Effective mass along ∇z from the ground state's density, in a base-centred orthorhombic lattice with space group Cmmm

In the infinite continuum, H = −∇² + (∇²√ρ)/√ρ has ground state √ρ, where

ρ = 1 − 0.25 C₁ + 0.35 C₂
C₁ = cos x cos y
C₂ = cos x cos y cos z

The coordinates are the phases of the reciprocal basis vectors, in which ∇² = ∂x² + 1.5∂y² + 2∂z². For small k along ∇z the lowest band is φ|k|². Bound φ = m/m*, which is also a mean-field condensate's superfluid fraction at this density.

Bounds are rounded outwards (lower ones down, upper ones up). Percentages come from the printed numbers.

For periodic u, the state √ρ exp(iκ(z + u)) has energy κ²J, where J = ⟨ρ|∇(z + u)|²⟩ is a mean over the cell. The best u is exact to order κ², so φ = min J/2. Term by term, 0.4 ≤ ρ ≤ 1.6, so φ ≥ 0.4. By Cauchy–Schwarz, any conserved current also gives a lower bound. A uniform one gives φ ≥ 1/⟨1/ρ⟩ ≥ 0.96, and straight streamlines (Leggett) the mean of each line's harmonic mean, φ ≥ 0.98. At fixed z, ρ averages to 1, so no u(z) improves on φ ≤ 1.

Any u has a residual r = ∇·ρ∇(z + u), and correcting it would lower J by exactly ⟨r (−∇·ρ∇)⁻¹ r⟩. Replacing ρ there by its extremes puts the minimum between J − R/0.4 and J − R/1.6, where R = ⟨r (−∇²)⁻¹ r⟩. These nine waves are needed, with −∇²f = tf:

wave | t | mean square
f₁ = cos x cos y sin z | 4.5 | 1/8
f₂ = sin z | 2 | 1/2
f₃ = cos 2x sin z | 6 | 1/4
f₄ = cos 2y sin z | 8 | 1/4
f₅ = sin 2z | 8 | 1/2
f₆ = cos 2x cos 2y sin z | 12 | 1/8
f₇ = cos 2x sin 2z | 12 | 1/4
f₈ = cos 2y sin 2z | 14 | 1/4
f₉ = cos 2x cos 2y sin 2z | 18 | 1/8

∇z·∇C₁ = 0 and ∇z·∇C₂ = −2 f₁. So u = 0 has r = −0.7 f₁ and R = 0.7²×(1/8)/4.5 ≈ 0.01361, giving 0.9829 ≤ φ ≤ 0.9958. Next vary u in f₁.

−∇·(C₁∇f₁) = (1/2) f₂ + f₃ + (5/4) f₄ + (7/4) f₆
−∇·(C₂∇f₁) = (1/2) f₅ + (3/4) f₇ + (7/8) f₈ + (9/8) f₉

With coefficient c₁, J = 2 + 0.175 c₁ + 0.5625 c₁². Near its minimum, u = −0.16 f₁ has J ≈ 1.986400 and
r = 0.02 f₁ − 0.02 f₂ − 0.04 f₃ − 0.05 f₄ + 0.028 f₅ − 0.07 f₆ + 0.042 f₇ + 0.049 f₈ + 0.063 f₉.
Then R ≈ 0.000463 (its largest parts being 22% from f₂, 17% from f₄ and 14% from f₃), so 0.99262 ≤ φ ≤ 0.99306. The best u has the symmetry of ∇z·∇ρ, and all such waves up to a cutoff give:

symmetrized waves in u | J/2 ≤ | φ ≥ | φ ≤ | width/(1 − φ) | time
2 with t ≤ 4.5 | 0.99315 | 0.99272 | 0.99305 | 4.7% | 0.5 ms
5 with t ≤ 8 | 0.99306 | 0.99284 | 0.99301 | 2.4% | 0.5 ms
11 with t ≤ 16.5 | 0.992979 | 0.992931 | 0.992967 | 0.51% | 0.5 ms
26 with t ≤ 28.5 | 0.9929576 | 0.9929555 | 0.9929571 | 0.023% | 0.6 ms
59 with t ≤ 50 | 0.99295656 | 0.99295650 | 0.99295654 | 0.00057% | 5 ms

So 1.00709342 ≤ m*/m ≤ 1.00709347. Second order in ρ − 1 gives 1 − 0.01361/2, which is provably too high, by about 3.4% of 1 − φ. Along ∇x, φ lies in [0.99008, 0.99009], so that direction is heavier. Along ∇y, φ lies in [0.98504, 0.98505], so that direction is heavier.

Changing the modulation gives:

ρ | second order | certified φ
1 − 0.125 C₁ + 0.175 C₂ | 0.99830 | [0.99828, 0.99829]
1 + 0.35 C₂ | 0.99319 | [0.99311, 0.99312]
1 − 0.25 C₁ | 1 | 1